Raising a lower bound with T1 and T2 operators, a few at a time: 4 electrons in 4 orbitals of germylene

Germylene (GeH₂, SMILES [GeH2]). Bond lengths in Å: Ge–H2 1.61. We keep 4 electrons in 4 localized RHF/def2-SVP orbitals, and freeze the other 30. Filled in the mean field: 1 = σ(Ge–H2), 2 = sp(Ge). Empty: 3 = p(Ge), 4 = σ*(Ge–H2).

Let a_p and b_p remove an up and a down electron from orbital p, and E_pq = a_p†a_q + b_p†b_q. Then H = Σ h_pq E_pq + ½ Σ (pq|rs) (E_pq E_rs − δ_qr E_ps) is defined by these rounded integrals, with h_pq = h_qp and (pq|rs) = (qp|rs) = (rs|pq). Any others are set to zero. That can drop small repulsion integrals, apart from their mean field, which we add to h. With that and the rounding, this H is only a model of the active space. Energies are in millihartree.
h11 = −1590, h22 = −1419, h33 = −1192, h44 = −1049, h12 = −133, h14 = 8, h24 = −94
(11|11) = 546, (11|22) = 276, (11|33) = 297, (11|44) = 458, (22|22) = 435, (22|33) = 352, (22|44) = 314, (33|33) = 362, (33|44) = 308, (44|44) = 431
(12|12) = 13, (13|13) = 16, (14|14) = 114, (23|23) = 66, (24|24) = 41, (34|34) = 19
(11|12) = 24, (11|14) = −94, (11|24) = 59, (22|12) = 5, (22|14) = 53, (22|24) = −13, (33|12) = 14, (33|14) = 40, (33|24) = 13, (44|12) = 13, (44|14) = −65, (44|24) = 35
(12|14) = 11, (12|24) = 20, (13|23) = 14, (13|34) = 15, (14|24) = −11, (23|34) = 15

E₀ is the lowest energy of this finite-basis H for N↑ = 2 up and N↓ = 2 down electrons. Write u_p = a_p†a_p and d_p = b_p†b_p for the occupations. ⟨H⟩ is linear in the moments, the expectation values of normal-ordered products, which make up the reduced density matrices (RDMs). As H is real, we can take the state to be real, so that a product and its adjoint have the same moment. We also average every state over exchanging up and down, so that ⟨d1⟩ = ⟨u1⟩ and so on. Minimizing ⟨H⟩ over all values of the moments that meet a chosen set of necessary conditions is a semidefinite program, and gives a lower bound (the variational 2-RDM method, or bootstrap).

The N-representability conditions that we impose are:
- Sum rules: ⟨(N↑ − 2)X⟩ = ⟨(N↓ − 2)X⟩ = 0, where X is 1, a_p†a_q or b_p†b_q.
- The square O†O has ⟨O†O⟩ ≥ 0 for every real combination O of the operators in a chosen basis, so that their moment matrix ⟨A†B⟩ is positive semidefinite. It has a block for each way of changing N↑ and N↓, up to exchanging them: a†a (with b†b and 1), a†b, aa, ba, a†a†, a†b†, a and a†. Complete blocks give the P (pair), Q (hole pair) and G (particle–hole) conditions.

For a cubic operator O, the three-body terms cancel in the anticommutator {O†, O} = O†O + OO†, which we take as its square. So ⟨{O†, O}⟩ ≥ 0 is one more condition on the same moments (Erdahl). Cubic operators in the basis get blocks of their own, with entries ⟨{A†, B}⟩. The blocks are a†aa (with b†ba) and b†aa, which if complete give the T2 condition, and aaa and baa, which give T1.

This H is small enough to diagonalize, so we do that first. To make a trial state, we take the main kets of the exact lowest state, and optimize and round their amplitudes. This trial state, which we don't normalize, gives an upper bound. In its kets, pq creates the singlet pair a_p†b_q† + a_q†b_p†, and pp creates a_p†b_p†.
ψ = 500|11 22⟩ − 70|11 33⟩ − 55|22 44⟩ − 16|11 44⟩ − 13|12 44⟩ − 8|22 33⟩ + 8|33 44⟩ + 5|11 24⟩ + 3|14 22⟩ − 2|14 33⟩
Its energy is U ≈ −3982.859, and its correlation energy, counted from its first ket, is 24. The orbitals hold 1.97, 1.96, 0.04 and 0.03 electrons. By the gap we mean U minus the lower bound, and by a gain or loss a rise or fall of the lower bound. We also use E₀ to judge our progress and decide when to stop.

We start with every linear and quadratic operator in the basis. The bound is then −3984.201.

At each step we look for single operators or small groups that would rule out the current minimizer, and shortlist them, mainly by cheap estimates that use ψ. We try each candidate by solving again, and keep the one that raises the bound most per operator. Those that we show or work through are picked afterwards: the winner, and a sample that favours large gains and violations. Choices are made before rounding, and ties or very near ties are broken arbitrarily. Gains, losses and computed bounds follow from the rounded gaps, so a very small gain or loss shows as zero. Moments, matrix entries, weights and other diagnostics are each rounded from unrounded values, so they can disagree in the last digits, or show as zero when small. Numbers are computed in floating point unless they are called proved. Proved bounds are rounded outwards, and the windows between them come from the printed numbers, as do percentages. By the minimizer we mean the optimal moments, taken near their analytic centre if they aren't unique.

The dual solution is a certificate: it writes ⟨H⟩ as the bound plus nonnegative terms, such as weighted squares. A term's slack is its value in ψ, so the slacks add up to the gap and show where the bound, or ψ, falls short. In a tight certificate, an operator's square can therefore have a large weight only if the operator nearly annihilates ψ. A certificate's split into squares isn't unique, so squares that we quote in different places can come from different splits. If a square averages to −v at the minimizer, forcing it up to zero should raise the bound by about kv²/2, where k is its stiffness. A new operator often gains more than that, since it allows other squares too. One extra solve gives the stiffness of every square: 1/k = gᵀ(∇²Φ)⁻¹g, where g is the gradient of that average with respect to the independent moments, and Φ = −μ Σ log det is the interior-point solver's barrier, summed over the blocks and scalar inequalities, at the central path's point with μ = gap/200.

Step 1. The gap is 1.342. We try 22 candidates, and show 10.
Terms with most slack, taking at most one from each block: the square of u2 + d2 + 0.97 u3 − 2 + … with weight 94 has 0.45; the square of a2†b2 + 0.55 a1†b2 − 0.38 a1†b4 + 0.19 a2†b4 + … with weight 175 has 0.19; the square of b4a4 − 0.12 b4a1 − 0.12 b1a4 + 0.12 b1a1 + … with weight 519 has 0.16.
(a) The minimizer has ⟨a1†b1†b2a2⟩ = 0.0081 (0.0056 in ψ; coefficient 26 in ⟨H⟩, counting every term with this moment). For A = b1†a3a2, B = b2†a3a1 and C = b3†a2a1,
⟨{A†, A}⟩ = ⟨u1⟩ − ⟨u1d2⟩ − ⟨u1d3⟩ + ⟨u2u3⟩ = 0.0006
⟨{A†, B}⟩ = −⟨a1†b1†b2a2⟩ = −0.0081, ⟨{B†, B}⟩ = ⟨u2⟩ + ⟨u1u3⟩ − ⟨u1d2⟩ − ⟨u2d3⟩ = 0.024
⟨{A†, C}⟩ = ⟨a1†b1†b3a3⟩ = −0.025, ⟨{B†, C}⟩ = −⟨a2†b2†b3a3⟩ = 0.140, ⟨{C†, C}⟩ = ⟨u3⟩ + ⟨u1u2⟩ − ⟨u1d3⟩ − ⟨u2d3⟩ = 0.97
So O = A + 0.6B − 0.07C has ⟨{O†, O}⟩ = −0.0040, against 0.0012 in ψ.
Adding b1†a3a2, b2†a3a1 and b3†a2a1 would give the enlarged matrix the lowest eigenvalue −0.0030, whose eigenvector's square has stiffness 82000, which suggests a gain of 0.37. They gain 0.608, though none of them helps alone.
(b) The minimizer has ⟨a1†b1†b2a2⟩ = 0.0081 (0.0056 in ψ; coefficient 26 in ⟨H⟩) and ⟨u4⟩ = 0.0154 (0.0144 in ψ). For A = b1a4a1 and B = b2a4a2,
⟨{A†, A}⟩ = 1 − 2⟨u1⟩ − ⟨u4⟩ + ⟨u1u4⟩ + ⟨u1d1⟩ + ⟨u1d4⟩ = 0.0006
⟨{A†, B}⟩ = ⟨a1†b1†b2a2⟩ = 0.0081, ⟨{B†, B}⟩ = 1 − 2⟨u2⟩ − ⟨u4⟩ + ⟨u2u4⟩ + ⟨u2d2⟩ + ⟨u2d4⟩ = 0.024
So O = A − 0.3B has ⟨{O†, O}⟩ = −0.0021, against 0.00076 in ψ.
Adding b1a4a1 and b2a4a2 would give eigenvalue −0.0020 and stiffness 140000, so we expect 0.28. They gain 0.311, though neither helps alone.
Gains from other candidates: b1†a3a2 and b2†a3a1 → 0.311; b1†a4a2 and b2†a4a1 → 0.075; b3†a4a2 and b4†a3a2 → 0.088; b1a3a1 and b2a3a2 → 0.075; b1a3a1, b2a3a2 and b2a4a3 → 0.284; b3a3a1 and b4a4a1 → 0.088; b1a4a1, b2a4a2 and b3a4a3 → 0.608; b3a3a2 and b4a4a2 → 0.096.
We keep b1†a3a2, b2†a3a1 and b3†a2a1. To see why b2†a3a1 and b3†a2a1 go together, note that b2†a3a1|11 33⟩ = −b3†a2a1|11 22⟩. These kets have amplitudes −70 and 500 in ψ, so they cancel in b2†a3a1 − 0.14 b3†a2a1. Its square averages to 0.011 in ψ, against 0.031 for b2†a3a1 alone. The new certificate has b3†a2a1 in the square of b1†a3a2 + 0.36 b2†a3a1 − 0.03 b3†a2a1, with weight 408.

Step 2. The gap is 0.734. We try 22 candidates, and show 9.
The minimizer has ⟨a2†b4†b3a3⟩ = −0.0042 (−0.0015 in ψ; coefficient 60 in ⟨H⟩) and ⟨u3d4⟩ = 0.0037 (0.0003 in ψ). For A = b1†a3a2, B = b3†a4a1, C = b2†a3a1 and D = b3†a2a1,
⟨{A†, A}⟩ = ⟨u1⟩ − ⟨u1d2⟩ − ⟨u1d3⟩ + ⟨u2u3⟩ = 0.0013
⟨{A†, B}⟩ = 0, ⟨{B†, B}⟩ = ⟨u3⟩ + ⟨u1u4⟩ − ⟨u1d3⟩ − ⟨u3d4⟩ = 0.0014
⟨{A†, C}⟩ = −⟨a1†b1†b2a2⟩ = −0.00515, ⟨{B†, C}⟩ = −⟨a2†b4†b3a3⟩ = 0.0042, ⟨{C†, C}⟩ = ⟨u2⟩ + ⟨u1u3⟩ − ⟨u1d2⟩ − ⟨u2d3⟩ = 0.0266
⟨{A†, D}⟩ = ⟨a1†b1†b3a3⟩ = −0.0173, ⟨{B†, D}⟩ = ⟨u1a2†a4⟩ − ⟨d3a2†a4⟩ = 0.011, ⟨{C†, D}⟩ = −⟨a2†b2†b3a3⟩ = 0.136, ⟨{D†, D}⟩ = ⟨u3⟩ + ⟨u1u2⟩ − ⟨u1d3⟩ − ⟨u2d3⟩ = 0.97
So O = A − 0.8B + 0.6C − 0.06D has ⟨{O†, O}⟩ = −0.0016, against 0.0020 in ψ.
Adding b3†a4a1 would give eigenvalue −0.00078 and stiffness 220000, so we expect 0.067. It gains 0.109.
Other candidates:
add | lowest eigenvector of the enlarged matrix | eigenvalue −v | eigenvector's square in ψ | k | kv²/2 | gain
b1†b3a1, b1†b3a2 | 0.8 b1†b3a1 + 0.6 b1†b3a2 | −0.0015 | 0.00021 | 61000 | 0.069 | 0.065
b1†a2a1, b2†a2a1 | 0.8 b1†a2a1 + 0.6 b2†a2a1 | −0.0014 | 0.00012 | 190000 | 0.19 | 0.159
b1†a2a1, b2†a2a1, b2†a4a1 | 0.6 b2†a2a1 + 0.6 b1†a2a1 + 0.4 b2†a4a1 | −0.0021 | 0.00003 | 150000 | 0.33 | 0.349
b1†a3a1 | 0.7 b1†a3a1 + 0.7 b1†a3a2 + 0.1 b2†a3a1 + … | −0.0011 | 0.00023 | 190000 | 0.11 | 0.128
b1†a4a3, b3†a4a1, b4†a3a1 | 0.7 b3†a4a1 − 0.5 b1†a3a2 − 0.4 b2†a3a1 + 0.2 b4†a3a1 + … | −0.0016 | 0.00095 | 96000 | 0.12 | 0.182
b4†a3a2 | 0.9 b1†a3a2 − 0.3 b4†a3a2 + 0.3 b2†a3a1 − 0.03 b3†a2a1 | −0.00024 | 0.00021 | 1000000 | 0.029 | 0.055
b3a4a1, b3a4a2 | 0.8 b3a4a1 + 0.6 b3a4a2 | −0.0011 | 0 | 110000 | 0.067 | 0.077
b2a3a2, b1a4a3, b2a4a3 | 0.6 b2a4a3 + 0.6 b1a4a3 + 0.4 b2a3a2 | −0.0021 | 0.00003 | 150000 | 0.33 | 0.349
We keep b1†a3a1, which takes two electrons from σ(Ge–H2) and p(Ge) and puts one into σ(Ge–H2). The new certificate has b1†a3a1 in the square of b1†a3a2 + 0.32 b2†a3a1 + 0.19 b1†a3a1 − 0.03 b3†a2a1, with weight 507.

Step 3. The gap is 0.606. We try 22 candidates, and show 7.
Slack in each block or other part of the certificate, leaving out any that rounds to zero: a†a 0.28, a†b 0.12, ba 0.06, a†b† 0.06, b†aa 0.09.
Terms with most slack: the square of a1†a4 + b1†b4 + 0.33 u2 − 0.67 + … with weight 91 has 0.11; the square of a2†b2 − 0.74 a4†b4 − 0.48 a1†b4 + 0.47 a1†b2 + … with weight 131 has 0.09; the square of b1†a3a2 + 0.32 b2†a3a1 + 0.19 b1†a3a1 − 0.03 b3†a2a1 with weight 507 has 0.09.
(a) The minimizer has ⟨d2a2†a4⟩ = 0.016 (0.010 in ψ; coefficient −52 in ⟨H⟩) and ⟨u3⟩ = 0.0227 (0.0195 in ψ). For A = b2a4a3, B = b2a3a2 and C = b1a4a3,
⟨{A†, A}⟩ = 1 − ⟨u2⟩ − ⟨u3⟩ − ⟨u4⟩ + ⟨u2d3⟩ + ⟨u2d4⟩ + ⟨u3u4⟩ = 0.0018
⟨{A†, B}⟩ = ⟨a2†a4⟩ − ⟨d2a2†a4⟩ − ⟨u3a2†a4⟩ = −0.0029, ⟨{B†, B}⟩ = 1 − 2⟨u2⟩ − ⟨u3⟩ + ⟨u2u3⟩ + ⟨u2d2⟩ + ⟨u2d3⟩ = 0.002
⟨{A†, C}⟩ = −⟨a1†a2⟩ + ⟨d3a1†a2⟩ + ⟨d4a1†a2⟩ = −0.0021, ⟨{B†, C}⟩ = −⟨a1†b4†b2a2⟩ = −0.0001, ⟨{C†, C}⟩ = 1 − ⟨u1⟩ − ⟨u3⟩ − ⟨u4⟩ + ⟨u1d3⟩ + ⟨u1d4⟩ + ⟨u3u4⟩ = 0.000
So O = A + 0.8B + 0.8C has ⟨{O†, O}⟩ = −0.0050, against 0.00020 in ψ.
Adding b2a3a2, b1a4a3 and b2a4a3 would give eigenvalue −0.0023 and stiffness 130000, so we expect 0.34. They gain 0.248, though none of them helps alone.
(b) The minimizer has ⟨a2†b4†b3a3⟩ = −0.0041 (−0.0015 in ψ; coefficient 60 in ⟨H⟩) and ⟨u3d4⟩ = 0.0037 (0.0003 in ψ). For A = b1†a3a2, B = b3†a4a1, C = b2†a3a1 and D = b3†a2a1,
⟨{A†, A}⟩ = ⟨u1⟩ − ⟨u1d2⟩ − ⟨u1d3⟩ + ⟨u2u3⟩ = 0.00132
⟨{A†, B}⟩ = 0, ⟨{B†, B}⟩ = ⟨u3⟩ + ⟨u1u4⟩ − ⟨u1d3⟩ − ⟨u3d4⟩ = 0.0015
⟨{A†, C}⟩ = −⟨a1†b1†b2a2⟩ = −0.00514, ⟨{B†, C}⟩ = −⟨a2†b4†b3a3⟩ = 0.0041, ⟨{C†, C}⟩ = ⟨u2⟩ + ⟨u1u3⟩ − ⟨u1d2⟩ − ⟨u2d3⟩ = 0.0268
⟨{A†, D}⟩ = ⟨a1†b1†b3a3⟩ = −0.0167, ⟨{B†, D}⟩ = ⟨u1a2†a4⟩ − ⟨d3a2†a4⟩ = 0.013, ⟨{C†, D}⟩ = −⟨a2†b2†b3a3⟩ = 0.137, ⟨{D†, D}⟩ = ⟨u3⟩ + ⟨u1u2⟩ − ⟨u1d3⟩ − ⟨u2d3⟩ = 0.97
So O = A − 0.7B + 0.5C − 0.05D has ⟨{O†, O}⟩ = −0.0011, against 0.0012 in ψ.
Adding b3†a4a1 would give eigenvalue −0.00067 and stiffness 240000, so we expect 0.054. It gains 0.113.
Gains from other candidates: b1†b3a1 and b1†b3a2 → 0.036; b1†a4a1, b2†a2a1 and b2†a4a1 → 0.083; b1†a4a3 → 0.044; b2†a2a1 and b2†a4a1 → 0.065; b2†a3a2 → 0.022.
We keep b3†a4a1, which takes two electrons from σ(Ge–H2) and σ*(Ge–H2) and puts one into p(Ge). Since b3†a4a1 takes an electron from the nearly empty σ*(Ge–H2), and its adjoint puts an electron into the nearly full σ(Ge–H2), both nearly annihilate ψ, and its square averages to only 0.0020 there. The new certificate has b3†a4a1 in the square of b1†a3a2 + 0.32 b2†a3a1 − 0.19 b3†a4a1 + 0.19 b1†a3a1 + …, with weight 509, and its cross terms with b3†a4a1 supply 37 of the coefficient 60 of ⟨a1†b4†b3a3⟩ in ⟨H⟩.

Step 4. The gap is 0.493. We try 22 candidates, and show 8.
(a) The minimizer has ⟨u3⟩ = 0.0224 (0.0195 in ψ) and ⟨a1†a2⟩ = 0.0047 (0.0035 in ψ; coefficient −532 in ⟨H⟩). For A = b3a4a1, B = b3a4a2 and C = b3a2a1,
⟨{A†, A}⟩ = 1 − ⟨u1⟩ − ⟨u3⟩ − ⟨u4⟩ + ⟨u1u4⟩ + ⟨u1d3⟩ + ⟨u3d4⟩ = 0.0004
⟨{A†, B}⟩ = −⟨a1†a2⟩ + ⟨u4a1†a2⟩ + ⟨d3a1†a2⟩ = −0.0026, ⟨{B†, B}⟩ = 1 − ⟨u2⟩ − ⟨u3⟩ − ⟨u4⟩ + ⟨u2u4⟩ + ⟨u2d3⟩ + ⟨u3d4⟩ = 0.0019
⟨{A†, C}⟩ = −⟨a2†a4⟩ + ⟨u1a2†a4⟩ + ⟨d3a2†a4⟩ = −0.0015, ⟨{B†, C}⟩ = ⟨a1†a4⟩ − ⟨u2a1†a4⟩ − ⟨d3a1†a4⟩ = 0.0008, ⟨{C†, C}⟩ = 1 − ⟨u1⟩ − ⟨u2⟩ − ⟨u3⟩ + ⟨u1u2⟩ + ⟨u1d3⟩ + ⟨u2d3⟩ = 0.002
So O = A + 0.6B + 0.3C has ⟨{O†, O}⟩ = −0.0025, against 0 in ψ.
Adding b3a2a1, b3a4a1 and b3a4a2 would give eigenvalue −0.0017 and stiffness 84000, so we expect 0.12. They gain 0.072, though none of them helps alone.
(b) The minimizer has ⟨u3a1†a2⟩ = 0.0020 (0.0000 in ψ; coefficient 0 in ⟨H⟩) and ⟨u2d3⟩ = 0.0024 (0.0002 in ψ). For A = b3†a3a2 and B = b3†a3a1,
⟨{A†, A}⟩ = ⟨u3⟩ + ⟨u2u3⟩ − ⟨u2d3⟩ − ⟨u3d3⟩ = 0.0004
⟨{A†, B}⟩ = ⟨u3a1†a2⟩ − ⟨d3a1†a2⟩ = 0.0026, ⟨{B†, B}⟩ = ⟨u3⟩ + ⟨u1u3⟩ − ⟨u1d3⟩ − ⟨u3d3⟩ = 0.0019
So O = A − 0.7B has ⟨{O†, O}⟩ = −0.0023, against 0 in ψ.
Adding b3†a3a1 and b3†a3a2 would give eigenvalue −0.0015 and stiffness 86000, so we expect 0.10. They gain 0.067, though neither helps alone.
(c) The minimizer has ⟨d1a1†a2⟩ = 0.0027 (0.0007 in ψ; coefficient 96 in ⟨H⟩) and ⟨d3a1†a2⟩ = −0.0006 (0.0000 in ψ; coefficient 56 in ⟨H⟩). For A = b1†b3a1, B = b1†b3a2 and C = b2†b3a2,
⟨{A†, A}⟩ = ⟨u1⟩ − ⟨u1u3⟩ − ⟨u1d1⟩ + ⟨u1d3⟩ = 0.0009
⟨{A†, B}⟩ = −⟨d1a1†a2⟩ + ⟨d3a1†a2⟩ = −0.0033, ⟨{B†, B}⟩ = ⟨u1⟩ − ⟨u1u3⟩ − ⟨u1d2⟩ + ⟨u2d3⟩ = 0.0030
⟨{A†, C}⟩ = −⟨a1†b2†b1a2⟩ = −0.0006, ⟨{B†, C}⟩ = ⟨a1†a2⟩ − ⟨u3a1†a2⟩ − ⟨d2a1†a2⟩ = −0.0013, ⟨{C†, C}⟩ = ⟨u2⟩ − ⟨u2u3⟩ − ⟨u2d2⟩ + ⟨u2d3⟩ = 0.004
So O = A + 0.8B + 0.3C has ⟨{O†, O}⟩ = −0.0031, against 0.00042 in ψ.
Adding b1†b3a1, b1†b3a2 and b2†b3a2 would give eigenvalue −0.0019 and stiffness 56000, so we expect 0.10. They gain 0.069, though none of them helps alone.
Gains from other candidates: b1†b3a1 and b1†b3a2 → 0.041; b1†a2a1, b2†a2a1 and b2†a4a1 → 0.252; b2†a3a2 → 0.012; b3†a3a1, b3†a3a2 and b3†a4a3 → 0.072; b2a3a2, b1a4a3 and b2a4a3 → 0.252.
We keep b1†a2a1, b2†a2a1 and b2†a4a1. Since b2†a4a1 takes an electron from the nearly empty σ*(Ge–H2), and its adjoint puts an electron into the nearly full σ(Ge–H2), both nearly annihilate ψ, and its square averages to only 0.0012 there. The new certificate has b2†a4a1 in the square of b2†a2a1 + 0.95 b1†a2a1 + 0.48 b2†a4a1, with weight 122, and its cross terms with b2†a4a1 supply 118 of the coefficient 192 of ⟨u1a2†a4⟩ in ⟨H⟩.

Step 5. The gap is 0.241. We try 23 candidates, and show 9.
(a) The minimizer has ⟨d2a1†a4⟩ = 0.0038 (0.0052 in ψ; coefficient 212 in ⟨H⟩) and ⟨u1d3⟩ = 0.01923 (0.01895 in ψ). For A = b1†a3a2, B = b2†a3a1, C = b4†a3a2 and D = b3†a2a1,
⟨{A†, A}⟩ = ⟨u1⟩ − ⟨u1d2⟩ − ⟨u1d3⟩ + ⟨u2u3⟩ = 0.00134
⟨{A†, B}⟩ = −⟨a1†b1†b2a2⟩ = −0.00542, ⟨{B†, B}⟩ = ⟨u2⟩ + ⟨u1u3⟩ − ⟨u1d2⟩ − ⟨u2d3⟩ = 0.0288
⟨{A†, C}⟩ = ⟨a1†a4⟩ − ⟨d2a1†a4⟩ − ⟨d3a1†a4⟩ = 0.00076, ⟨{B†, C}⟩ = −⟨a1†b4†b2a2⟩ = 0.00006, ⟨{C†, C}⟩ = ⟨u4⟩ + ⟨u2u3⟩ − ⟨u2d4⟩ − ⟨u3d4⟩ = 0.0020
⟨{A†, D}⟩ = ⟨a1†b1†b3a3⟩ = −0.0162, ⟨{B†, D}⟩ = −⟨a2†b2†b3a3⟩ = 0.1366, ⟨{C†, D}⟩ = ⟨a1†b4†b3a3⟩ = −0.0003, ⟨{D†, D}⟩ = ⟨u3⟩ + ⟨u1u2⟩ − ⟨u1d3⟩ − ⟨u2d3⟩ = 0.97
So O = A + 0.3B − 0.3C − 0.03D has ⟨{O†, O}⟩ = −0.00023, against 0.00018 in ψ.
Adding b4†a3a2 would give eigenvalue −0.00026 and stiffness 820000, so we expect 0.028. It gains 0.079.
(b) The minimizer has ⟨d2a2†a4⟩ = 0.015 (0.010 in ψ; coefficient −52 in ⟨H⟩). For A = b3†a3a1, B = b2†a2a1 and C = b2†a4a1,
⟨{A†, A}⟩ = ⟨u3⟩ + ⟨u1u3⟩ − ⟨u1d3⟩ − ⟨u3d3⟩ = 0.0009
⟨{A†, B}⟩ = −⟨a2†b3†b2a3⟩ = 0.00053, ⟨{B†, B}⟩ = ⟨u2⟩ + ⟨u1u2⟩ − ⟨u1d2⟩ − ⟨u2d2⟩ = 0.0009
⟨{A†, C}⟩ = −⟨a2†b3†b4a3⟩ = 0.00109, ⟨{B†, C}⟩ = ⟨u1a2†a4⟩ − ⟨d2a2†a4⟩ = −0.00090, ⟨{C†, C}⟩ = ⟨u2⟩ + ⟨u1u4⟩ − ⟨u1d2⟩ − ⟨u2d4⟩ = 0.0017
So O = A − 0.9B − 0.9C has ⟨{O†, O}⟩ = −0.0014, against 0.00058 in ψ.
Adding b3†a3a1 would give eigenvalue −0.00050 and stiffness 220000, so we expect 0.028. It gains 0.060.
Gains from other candidates: b1†a4a2 → 0.002; b1†a4a3 → 0.041; b2†a3a2 → 0.035; b3†a3a2 → 0.018; b4†a4a1 → 0.004; b2a4a1, b4a4a1 and b1a4a2 → 0.038; b2a4a1 and b1a4a2 → 0.026.
We keep b4†a3a2, which takes two electrons from sp(Ge) and p(Ge) and puts one into σ*(Ge–H2). The new certificate has b4†a3a2 in the square of b1†a3a2 + 0.31 b2†a3a1 − 0.17 b4†a3a2 − 0.16 b3†a4a1 + …, with weight 574, and its cross terms with b4†a3a2 supply 199 of the coefficient 212 of ⟨d2a1†a4⟩ in ⟨H⟩.

Step 6. The gap is 0.162. We try 22 candidates.
Terms with most slack: the square of b1†a3a2 + 0.3 b2†a3a1 − 0.17 b4†a3a2 − 0.16 b3†a4a1 + … with weight 572 has 0.053; the square of a2†b2† + 0.59 a1†b1† + 0.28 a1†b2† + 0.28 a2†b1† + … with weight 320 has 0.039; the square of a1†a4 + b1†b4 − 0.21 a2†a4 − 0.21 b2†b4 + … with weight 127 has 0.021.
As a check, we then solve for each operator not yet in block b†aa, with these gains: b1†a4a1 → 0.001; b1†a4a2 → 0.000; b1†a4a3 → 0.012; b2†a3a2 → 0.030; b2†a4a2 → 0.002; b2†a4a3 → 0.033; b3†a3a1 → 0.037; b3†a3a2 → 0.011; b3†a4a2 → 0.022; b3†a4a3 → 0.001; b4†a2a1 → 0.000; b4†a3a1 → 0.010; b4†a4a1 → 0.017; b4†a4a2 → 0.000; b4†a4a3 → 0.011.
The best of these is also the best of our candidates. We keep b3†a3a1, which takes two electrons from σ(Ge–H2) and p(Ge) and puts one into p(Ge). The new certificate has b3†a3a1 in the square of b2†a2a1 + 0.65 b1†a2a1 − 0.46 b3†a3a1 + 0.44 b2†a4a1, with weight 165.

Step 7. The gap is 0.125. We try 22 candidates, and show 8.
Slack by part: a†a 0.018, a†b 0.004, ba 0.013, a†b† 0.039, b†aa 0.051.
add | eigenvector | −v | in ψ | k | kv²/2 | gain
b1†a4a1 | 0.6 b1†a2a1 − 0.5 b1†a4a1 + 0.5 b3†a3a1 − 0.2 b2†a4a1 + … | −0.00011 | 0.000035 | 240000 | 0.001 | 0.003
b1†a4a3 | 0.9 b1†a3a2 + 0.4 b1†a3a1 + 0.2 b2†a3a1 − 0.012 b1†a4a3 + … | −0.000076 | 0.000013 | 3200000 | 0.009 | 0.019
b2†a3a2 | 0.7 b2†a3a2 − 0.5 b1†a3a2 + 0.3 b4†a3a2 + 0.3 b1†a3a1 + … | −0.00019 | 0.000051 | 190000 | 0.003 | 0.005
b2†a4a3 | 0.9 b1†a3a2 − 0.4 b4†a3a2 + 0.2 b1†a3a1 − 0.014 b2†a4a3 + … | −0.000088 | 0.000029 | 4700000 | 0.018 | 0.031
b3†a3a2 | 0.6 b1†a2a1 − 0.6 b3†a3a2 + 0.3 b3†a3a1 + 0.3 b2†a2a1 + … | −0.00018 | 0.000003 | 220000 | 0.004 | 0.005
b3†a4a2 | 0.8 b1†a3a2 − 0.5 b4†a3a2 + 0.2 b2†a3a1 − 0.1 b3†a4a2 + … | −0.00010 | 0.000017 | 2100000 | 0.011 | 0.020
b4†a4a3 | 0.7 b1†a3a2 − 0.6 b4†a4a3 + 0.3 b1†a3a1 − 0.3 b4†a3a2 + … | −0.00010 | 0.000034 | 420000 | 0.002 | 0.004
b1a3a1, b2a3a2, b4a3a2 | 0.8 b4a3a2 − 0.6 b2a3a2 + 0.09 b1a3a1 | −0.00021 | 0.000012 | 230000 | 0.005 | 0.006
We keep b2†a4a3, which takes two electrons from p(Ge) and σ*(Ge–H2) and puts one into sp(Ge).

Step 8. The gap is 0.094. We try 23 candidates, and show 8.
Terms with most slack: the square of a2†b2† + 0.55 a1†b1† + 0.3 a1†b2† + 0.3 a2†b1† + … with weight 336 has 0.036; the square of b1†a3a2 + 0.3 b2†a3a1 − 0.23 b4†a3a2 − 0.16 b3†a4a1 + … with weight 550 has 0.016; the square of a1†a4 + b1†b4 − 0.2 a2†a4 − 0.2 b2†b4 + … with weight 147 has 0.015.
(a) The minimizer has ⟨d3a2†a4⟩ = 0.0006 (0.0000 in ψ; coefficient 52 in ⟨H⟩) and ⟨u3⟩ = 0.0199 (0.0195 in ψ). For A = b4a3a2, B = b2a3a2 and C = b1a3a1,
⟨{A†, A}⟩ = 1 − ⟨u2⟩ − ⟨u3⟩ − ⟨u4⟩ + ⟨u2u3⟩ + ⟨u2d4⟩ + ⟨u3d4⟩ = 0.00014
⟨{A†, B}⟩ = −⟨a2†a4⟩ + ⟨d2a2†a4⟩ + ⟨d3a2†a4⟩ = 0.00077, ⟨{B†, B}⟩ = 1 − 2⟨u2⟩ − ⟨u3⟩ + ⟨u2u3⟩ + ⟨u2d2⟩ + ⟨u2d3⟩ = 0.0014
⟨{A†, C}⟩ = ⟨a1†b1†b4a2⟩ = 0.0010, ⟨{B†, C}⟩ = ⟨a1†b1†b2a2⟩ = 0.0056, ⟨{C†, C}⟩ = 1 − 2⟨u1⟩ − ⟨u3⟩ + ⟨u1u3⟩ + ⟨u1d1⟩ + ⟨u1d3⟩ = 0.030
So O = A − 0.8B + 0.1C has ⟨{O†, O}⟩ = −0.00059, against 0.000022 in ψ.
Adding b1a3a1, b2a3a2 and b4a3a2 would give eigenvalue −0.00036 and stiffness 280000, so we expect 0.018. They gain 0.020, though none of them helps alone.
(b) For A = b1†a2a1, B = b3†a3a2 and C = b3†a3a1,
⟨{A†, A}⟩ = ⟨u1⟩ + ⟨u1u2⟩ − ⟨u1d1⟩ − ⟨u1d2⟩ = 0.00015
⟨{A†, B}⟩ = ⟨a1†b3†b1a3⟩ = 0.00019, ⟨{B†, B}⟩ = ⟨u3⟩ + ⟨u2u3⟩ − ⟨u2d3⟩ − ⟨u3d3⟩ = 0.00017
⟨{A†, C}⟩ = −⟨a1†b3†b2a3⟩ = −0.00019, ⟨{B†, C}⟩ = ⟨u3a1†a2⟩ − ⟨d3a1†a2⟩ = 0.00018, ⟨{C†, C}⟩ = ⟨u3⟩ + ⟨u1u3⟩ − ⟨u1d3⟩ − ⟨u3d3⟩ = 0.00028
So O = A − 0.9B + 0.8C has ⟨{O†, O}⟩ = −0.00044, against 0.000050 in ψ.
Adding b3†a3a2 would give eigenvalue −0.00023 and stiffness 260000, so we expect 0.007. It gains 0.007.
(c) The minimizer has ⟨a2†a4⟩ = 0.00978 (0.00950 in ψ; coefficient −376 in ⟨H⟩). For A = b4†a4a1 and B = b2†a4a1,
⟨{A†, A}⟩ = ⟨u4⟩ + ⟨u1u4⟩ − ⟨u1d4⟩ − ⟨u4d4⟩ = 0.00014
⟨{A†, B}⟩ = ⟨a2†a4⟩ − ⟨d1a2†a4⟩ − ⟨d4a2†a4⟩ = 0.00077, ⟨{B†, B}⟩ = ⟨u2⟩ + ⟨u1u4⟩ − ⟨u1d2⟩ − ⟨u2d4⟩ = 0.0014
So O = A − 0.5B has ⟨{O†, O}⟩ = −0.00028, against 0.00010 in ψ.
Adding b4†a4a1 would give eigenvalue −0.00027 and stiffness 350000, so we expect 0.013. It gains 0.016.
Gains from other candidates: b4†b3a2 and b4†b3a4 → 0.002; b1†a4a1 → 0.004; b2†a3a2 → 0.015; b4†a3a1 → 0.009; b3a2a1, b2a3a2 and b4a3a2 → 0.015.
We keep b4†a4a1, which takes two electrons from σ(Ge–H2) and σ*(Ge–H2) and puts one into σ*(Ge–H2). The new certificate has b4†a4a1 in the square of b4†a4a1 − 0.4 b2†a4a1 − 0.31 b1†a2a1 − 0.3 b2†a2a1 + …, with weight 100, and its cross terms with b4†a4a1 supply −81 of the coefficient −376 of ⟨a2†a4⟩ in ⟨H⟩.

With 12 operators added, the bound is −3982.937 and the gap is 0.078. We stop here, because little is left to gain in this way.

To judge what completing one block would gain, we can add up kv²/2 over the negative eigenvectors that it would have at the last minimizer:
block | lowest eigenvalue | Σ kv²/2 | gain
a†aa | −0.00032 | 0.069 | 0.069
b†aa | −0.00027 | 0.017 | 0.039
aaa | 0 | 0 | 0.000
baa | −0.00027 | 0.017 | 0.039
Completing every cubic block would leave a gap of 0.009.

Call an orbital full if it holds over 1.5 electrons in ψ, empty if under 0.5, and otherwise half-full. This is what the bound loses when a whole class of operators is taken out of the basis, leaving aside the constant and any linear operators:
takes electrons from | puts them into | operators | loss
full, full | full | 2 | 0.306
empty, full | full | 4 | 1.241
empty, empty | full | 1 | 0.045
full, full | empty | 1 | 0.371
empty, full | empty | 4 | 0.280

The sum-of-squares certificate for the conditions that we chose, rounded to rational numbers and verified in exact arithmetic, proves E₀ ≥ −3982.938. These are some of its main squares:
weight | operator | slack
319 | a2†b2† + 0.56 a1†b1† + 0.28 a1†b2† + 0.28 a2†b1† + … | 0.029
281 | b4a4 + 0.11 b1a1 + 0.05 b3a3 + 0.04 b2a2 + … | 0.010
214 | a1†a4 + 0.83 b1†b4 − 0.18 b2†b4 − 0.15 a2†a4 + … | 0.009
181 | u2 − d2 + 0.54 u4 − 0.54 d4 + … | 0.001
552 | b1†a3a2 − 0.3 b4†a3a2 + 0.3 b2†a3a1 − 0.16 b3†a4a1 + … | 0.015
63 | b1†a3a1 − 0.23 b2†a3a1 − 0.11 b3†a4a1 − 0.1 b4†a3a2 + … | 0.001
Note that u2|11 22⟩ = d2|11 22⟩. So this ket of ψ is annihilated by u2 − d2. Its square averages to 0.001 in ψ, against 1.0 for u2 alone.

With the trial state, we have proved −3982.938 ≤ E₀ ≤ −3982.859, a window of 0.079, or 0.33% of ψ's correlation energy. Our earlier diagonalization gave E₀ ≈ −3982.868, so the lower bound is off by 0.070 and the upper by 0.009.